Proving Temple's hypothesis for ¹Ag, ³B₃u and ¹B₃u in He₃H₂⁶⁺ (centred square, R = 1.5 bohr)

Two electrons move in the continuum around fixed nuclei: He(2), H(1), He(3) and H(2) go round a square, at a distance R from He(1) at its centre, where R = 1.5. In atomic units Ĥ = h₁ + h₂ + 1/r₁₂, with h = −∇²/2 − 2/r_He(1) − 2/r_He(2) − 1/r_H(1) − 2/r_He(3) − 1/r_H(2). Energies omit the nuclear repulsion, 2·2/1.5 + 2·4/1.5 + 4·2/2.121 + 1/3 + 4/3 ≈ 13.438. The point group is D2h, with He(1) at (0, 0, 0), He(2) at (1.50, 0, 0) and H(1) at (0, 1.50, 0) and the others placed by symmetry. In each of the sectors ¹Ag (totally symmetric), ³B₃u (transforming like x) and ¹B₃u, the levels are E₀ ≤ E₁ ≤ …, with each multiplet counted once. How much repulsion must a bound on E₁ keep for Temple's inequality to bound E₀?

Bounds are rounded outwards (lower ones and ρ down, upper ones up). Gaps and widths come from the printed numbers, and the gaps are rounded up.

For a normalized ψ of K symmetrized correlated Gaussians, λ = ⟨Ĥ⟩ is an upper bound and r = (Ĥ − λ)ψ is the residual. If λ < ρ ≤ E₁, then (Ĥ − E₀)(Ĥ − ρ) ≥ 0, which gives Temple's E₀ ≥ λ − ‖r‖²/(ρ − λ). Even with half its kinetic energy, h is certified to stay above −8.9. So with T the electrons' kinetic energy and any s > 0, Ĥ + c ≥ (T + s)/2 for c = 17.8 + s/2. Dividing the product by Ĥ + c discounts the residual's short wavelengths, and gives the weighted bound E₀ ≥ λ − μ(ρ + c)/(ρ − λ) for a certified μ ≥ 2⟨r|(T + s)⁻¹|r⟩. Both norms are rounded up far enough to cover the rounding of λ.

The states of h below −2.06 are counted by the eigenvalues above 1 of its Birman–Schwinger kernel. Expanding that in 1425 Sturmians, with a bound on the rest, shows that eigenvalue number 17 is at most 0.972, so there are only 16: 5×ag + 3×b₃u + 3×b₂u + 2×b₁u + b₁g + b₂g + b₃g. Gaussian orbitals |i⟩ approximate those, and b₁u + 3×ag + b₁g + b₂g + 2×b₃u + b₃g + 2×b₂u more, marked °, allow for correlation. Bounds on their residuals prove h ≥ Σ eᵢ|i⟩⟨i| − 2.06(1 − P), where P projects on all 27. These are the main ones used below, with their radius about the centre of charge, their mean inverse distance from each kind of centre (which shows where they sit) and their e:

orbital | √⟨r²⟩ | ⟨1/r_He(1)⟩ | ⟨1/r_He(2)⟩ | ⟨1/r_H(1)⟩ | e
1ag | 0.899 | 1.91 | 0.74 | 0.65 | −6.064
1b₃u | 1.53 | 0.76 | 1.19 | 0.50 | −5.000
2ag | 1.58 | 1.01 | 1.20 | 0.50 | −4.480
3ag | 1.8 | 0.82 | 0.50 | 0.88 | −3.358
2b₃u | 1.9 | 0.77 | 0.74 | 0.50 | −2.641
3b₃u | 2.6 | 0.45 | 0.55 | 0.43 | −2.356
5ag | 2.9 | 0.55 | 0.49 | 0.36 | −2.171
4b₃u° | 2.2 | 0.89 | 0.69 | 0.49 | −1.421
8ag° | 2.0 | 1.43 | 0.78 | 0.51 | −0.955

Without repulsion a configuration has its bare energy, the sum of its e. A state with an electron outside P is only known to lie above −6.064 − 2.06 = −8.124, a ceiling on every bound from these orbitals. Bazley's projection restores part of the repulsion: by Cauchy–Schwarz, 1/r₁₂ is at least the operator that is (Q r₁₂ Q)⁻¹ on a set Q of configurations and 0 elsewhere, so that replacement lowers every level. A bound is set either by an eigenvalue of the matrix inside Q or by something left outside. Q starts from the lowest two configurations. Each later step adds the lowest one outside if that holds the bound down, and otherwise the one that gains most at that step. The first few give a certificate: with their bare energies D on a diagonal and a rounded matrix M ≥ Q r₁₂ Q, completing squares in D + M⁻¹ − x leaves as many negative ones as there are eigenvalues below x. That is done with the exact M⁻¹ and shown rounded, without terms under 0.0005, and rounding M and x can leave it a little below the table's row for the same configurations. The conclusions use each table's last row, and not these short certificates. Each table also shows how far below λ the two bounds on E₀ fall with that ρ, rounded up.

¹Ag has 8·9/2 (ag⊗ag) + 5·6/2 (b₃u⊗b₃u) + 5·6/2 (b₂u⊗b₂u) + 3·4/2 (b₁u⊗b₁u) + 2·3/2 (b₁g⊗b₁g) + 2·3/2 (b₂g⊗b₂g) + 2·3/2 (b₃g⊗b₃g) = 81 configurations. With K = 128 (56 s), λ = −11.079233, ‖r‖² = 0.310, s = 5, c = 20.3 and μ = 4.52×10⁻⁵.

added to Q | its bare energy | ρ set by | ρ | ρ − λ | Temple gap | weighted gap
nothing |  | 1ag 2ag | −10.544 | 0.535233 | 0.580 | 0.000824
(1ag)² | −6.064 − 6.064 = −12.128 | 1ag 2ag | −10.544 | 0.535233 | 0.580 | 0.000824
1ag 2ag | −6.064 − 4.480 = −10.544 | (1b₃u)² | −10.000 | 1.079233 | 0.288 | 0.000432
(1b₃u)² | −5.000 − 5.000 = −10.000 | Q's matrix | −9.865 | 1.214233 | 0.256 | 0.000389
1ag 5ag | −6.064 − 2.171 = −8.235 | Q's matrix | −9.852 | 1.227233 | 0.253 | 0.000385
1ag 8ag° | −6.064 − 0.955 = −7.019 | Q's matrix | −9.835 | 1.244233 | 0.250 | 0.000381
(2ag)² | −4.480 − 4.480 = −8.960 | Q's matrix | −9.823 | 1.256233 | 0.247 | 0.000377
all 81 |  | Q's matrix | −9.783 | 1.296233 | 0.240 | 0.000367

Dropping the repulsion already gives ρ > λ. For the first three, with x = −9.866:

rows of M | rows of M⁻¹, to four decimals | diagonal of D + M⁻¹ − x
1.143  −0.347  0.229 | 0.9422  0.1824  −0.0598 | −1.3198
−0.347  1.608  −0.564 | 0.1824  0.7299  0.1958 | 0.0519
0.229  −0.564  1.889 | −0.0598  0.1958  0.5951 | 0.4611

The quadratic form is about −1.320(v₁ − 0.138v₂ + 0.045v₃)² + 0.464(v₃ + 0.404v₂)² + 0.0013v₂². Outside Q nothing is below 1ag 3ag at −9.422, so E₁ ≥ −9.866, against the table's −9.865.

³B₃u has 8·5 (ag⊗b₃u) + 5·2 (b₂u⊗b₁g) + 3·2 (b₁u⊗b₂g) = 56 configurations. With K = 128 (60 s), λ = −10.474604, ‖r‖² = 0.253, s = 5, c = 20.3 and μ = 2.33×10⁻⁵.

added to Q | its bare energy | ρ set by | ρ | ρ − λ | Temple gap | weighted gap
nothing |  | 1b₃u 2ag | −9.480 | 0.994604 | 0.255 | 0.000254
1ag 1b₃u | −6.064 − 5.000 = −11.064 | 1b₃u 2ag | −9.480 | 0.994604 | 0.255 | 0.000254
1b₃u 2ag | −5.000 − 4.480 = −9.480 | Q's matrix | −9.073 | 1.401604 | 0.181 | 0.000187
2ag 2b₃u | −4.480 − 2.641 = −7.121 | Q's matrix | −9.049 | 1.425604 | 0.178 | 0.000184
2ag 4b₃u° | −4.480 − 1.421 = −5.901 | Q's matrix | −9.043 | 1.431604 | 0.177 | 0.000184
1b₃u 5ag | −5.000 − 2.171 = −7.171 | Q's matrix | −9.041 | 1.433604 | 0.177 | 0.000183
2b₃u 8ag° | −2.641 − 0.955 = −3.596 | Q's matrix | −9.039 | 1.435604 | 0.177 | 0.000183
all 56 |  | Q's matrix | −9.032 | 1.442604 | 0.176 | 0.000182

Dropping the repulsion already gives ρ > λ. For the first three, with x = −9.05:

rows of M | rows of M⁻¹, to four decimals | diagonal of D + M⁻¹ − x
1.876  −0.514  −0.138 | 0.5718  0.1247  0.0622 | −1.4422
−0.514  2.647  −0.583 | 0.1247  0.4260  0.1089 | −0.0040
−0.138  −0.583  2.439 | 0.0622  0.1089  0.4395 | 2.3685

The quadratic form is about 2.369(v₃ + 0.026v₁ + 0.046v₂)² − 1.444(v₁ − 0.084v₂)² + 0.0013v₂². Outside Q nothing is below 1ag 2b₃u at −8.705, so E₁ ≥ −9.05, against the table's −9.049.

¹B₃u has 8·5 (ag⊗b₃u) + 5·2 (b₂u⊗b₁g) + 3·2 (b₁u⊗b₂g) = 56 configurations. With K = 128 (57 s), λ = −10.245094, ‖r‖² = 0.289, s = 5, c = 20.3 and μ = 3.99×10⁻⁵.

added to Q | its bare energy | ρ set by | ρ | ρ − λ | Temple gap | weighted gap
nothing |  | 1b₃u 2ag | −9.480 | 0.765094 | 0.378 | 0.000565
1ag 1b₃u | −6.064 − 5.000 = −11.064 | 1b₃u 2ag | −9.480 | 0.765094 | 0.378 | 0.000565
1b₃u 2ag | −5.000 − 4.480 = −9.480 | 1ag 2b₃u | −8.705 | 1.540094 | 0.188 | 0.000301
1ag 2b₃u | −6.064 − 2.641 = −8.705 | Q's matrix | −8.586 | 1.659094 | 0.175 | 0.000282
2ag 2b₃u | −4.480 − 2.641 = −7.121 | Q's matrix | −8.569 | 1.676094 | 0.173 | 0.000280
2ag 3b₃u | −4.480 − 2.356 = −6.836 | Q's matrix | −8.559 | 1.686094 | 0.172 | 0.000278
1b₃u 5ag | −5.000 − 2.171 = −7.171 | Q's matrix | −8.547 | 1.698094 | 0.171 | 0.000277
all 56 |  | Q's matrix | −8.487 | 1.758094 | 0.165 | 0.000269

Dropping the repulsion already gives ρ > λ. For the first three, with x = −8.588:

rows of M | rows of M⁻¹, to four decimals | diagonal of D + M⁻¹ − x
1.417  −0.283  −0.353 | 0.7666  0.1538  0.1209 | −1.7094
−0.283  1.194  0.275 | 0.1538  0.8975  −0.1020 | 0.0055
−0.353  0.275  1.888 | 0.1209  −0.1020  0.5671 | 0.4501

The quadratic form is about −1.709(v₁ − 0.090v₂ − 0.071v₃)² + 0.459(v₃ − 0.199v₂)² + 0.0012v₂². Outside Q nothing is below 1ag 3b₃u at −8.420, so E₁ ≥ −8.588, against the table's −8.586.

Below, E₀ is enclosed by λ and the smallest gap. Separate Ritz calculations bound E₁ from above. The width of E₀'s enclosure is given relative to the ionization energy (the ion's ground energy, from a separate trial function, less this level's upper bound: −6.063 + 11.079 = 5.016 for ¹Ag, −6.063 + 10.474 = 4.411 for ³B₃u, −6.063 + 10.245 = 4.182 for ¹B₃u).

sector | leading configurations of E₀ → E₁ (uncertified) | E₀ | width | E₁ | E₁ − E₀
¹Ag | (1ag)² (93%) → 1ag 2ag (73%) | [−11.079600, −11.079233] | 0.0073% | [−9.783, −9.734] | [1.296, 1.346]
³B₃u | 1ag 1b₃u (98%) → 1b₃u 2ag (98%) | [−10.474786, −10.474604] | 0.0041% | [−9.032, −9.023] | [1.442, 1.452]
¹B₃u | 1ag 1b₃u (97%) → 1b₃u 2ag (86%) | [−10.245363, −10.245094] | 0.0064% | [−8.487, −8.377] | [1.758, 1.869]

The second Ritz value of ψ's Gaussians, −9.729 in ¹Ag, is above E₁ and would be a false ρ. The lowest triplet is ³B₃u, as the same methods give ³Ag ≥ −9.925, ³B₂u ≥ −9.453, ³B₁u ≥ −8.975 and at least −8.490 in every other sector.